Three different atoms in a one-dimensional trap

Atoms A, B and C of masses 6, 1 and 3 move on a continuous line, each in a harmonic trap with ħ = ω = 1. Pairs repel by gδ(x − x′), with g(AB) = 0, g(AC) = 5 and g(BC) = 3. E is the lowest level of odd parity of the internal motion, without the centre of mass's ½.

Bounds are rounded outwards (lower ones down, upper ones up). Gaps come from the printed numbers.

In mass-scaled coordinates this is a plane oscillator, where a pair of reduced mass μ makes a δ line of strength γ = g√μ: 5√2 = 7.0711 for AC and 3√(3/4) = 2.5981 for BC. Each ordering fills a wedge of angle φ, with cos²φ = (6/7) × 2/6² = 1/21 (77.40°) for BAC, cos²φ = (6/7) × (3/4)/1² = 9/14 (36.70°) for ABC and cos²φ = 2 × (3/4)/3² = 1/6 (65.91°) for ACB. Free levels are 2, 2, 4, 4, 4, 4, 6, 6, …, and hard cores on all three pairs give 1 + 180°/77.40° in BAC, so 2 ≤ E ≤ 3.326.

In the free states with (1, 0) and (0, 1) quanta along and across AB, √π V = 7.0711 × [[1/21, 0.2130], [0.2130, 20/21]] + 2.5981 × [[9/14, −0.4792], [−0.4792, 5/14]] ≈ [[2.007, 0.261], [0.261, 7.662]], with eigenvalues 1.995 and 7.674, so first order estimates 2 + 1.995/√π = 3.126.

Weinstein weakens each line by letting it act on only n Hermite modes. With G their free resolvent, each negative eigenvalue of 1/γ + G(ε) is a level lifted above ε. Take ε = 2.4 and the mode x exp(−x²/2), which leaves 0.9 for the motion across. On one line G = Γ(−0.2)/2Γ(0.3) = −0.972926. Between lines whose directions differ by θ, √π G = Σⱼ C(2j, j) 4⁻ʲ cos²ʲ⁻¹θ (cos²θ − 2j sin²θ)/(2j + 2 − ε):
AC and BC, θ = 180° − 65.91°: −√(1/6) × [−1/0.4 − (3/4)/1.6 − (19/96)/3.6 − (145/3456)/5.6 − 0.00823/7.6 + …], so the whole series gives G = 0.698472.
On AC and BC, 1/γ + G = [[0.141421 − 0.972926, 0.698472], [0.698472, 0.384900 − 0.972926]], with eigenvalues −1.42 and −0.00076. Of two free levels under 2.4, none can stay, so E ≥ 2.4. At 2.45, [[−0.668, 0.638], [0.638, −0.424]] lifts one of two, too few.

Rayleigh–Ritz with polynomials in each wedge's polar coordinates gives upper bounds. Gaps are relative to the shift from 2, about 0.406.
n | trial functions | lower | upper | gap | time
1 | 6 | 2.400 | 2.485 | 21% | 70 ms
2 | 18 | 2.4048 | 2.4090 | 1.0% | 80 ms
4 | 60 | 2.40581 | 2.40615 | 0.084% | 90 ms
8 | 126 | 2.406023 | 2.406088 | 0.016% | 0.12 s
16 | 270 | 2.406070 | 2.406084 | 0.0034% | 0.21 s
32 | 432 | 2.4060802 | 2.4060831 | 0.00071% | 0.44 s
So 2.4060802 ≤ E ≤ 2.4060831. Eight modes give 2.000 without AC (whose trial ⟨V⟩ is 0.027) and 2.000 without BC (whose trial ⟨V⟩ is 0.102).

The same methods enclose the other low levels of this symmetry.
level | free | bounds (lower at n = 8) | all cores hard
second | 2 | [3.271364, 3.271426] | 1 + 180°/65.91° ≈ 3.731 in ACB
third | 4 | [4.046846, 4.046849] | 3 + 180°/77.40° ≈ 5.326 in BAC
fourth | 4 | [4.37322, 4.37340] | 1 + 360°/77.40° ≈ 5.651 in BAC
fifth | 4 | [5.19529, 5.19553] | 3 + 180°/65.91° ≈ 5.731 in ACB
sixth | 4 | [5.322468, 5.322478] | 1 + 180°/36.70° ≈ 5.905 in ABC

Scaling all couplings:
g(AC), g(BC) | lower at n = 16 | upper
0.5, 0.3 | 2.0976613 | 2.0976615
2.5, 1.5 | 2.3057730 | 2.3057771
10, 6 | 2.479936 | 2.479969
50, 30 | 2.555722 | 2.555815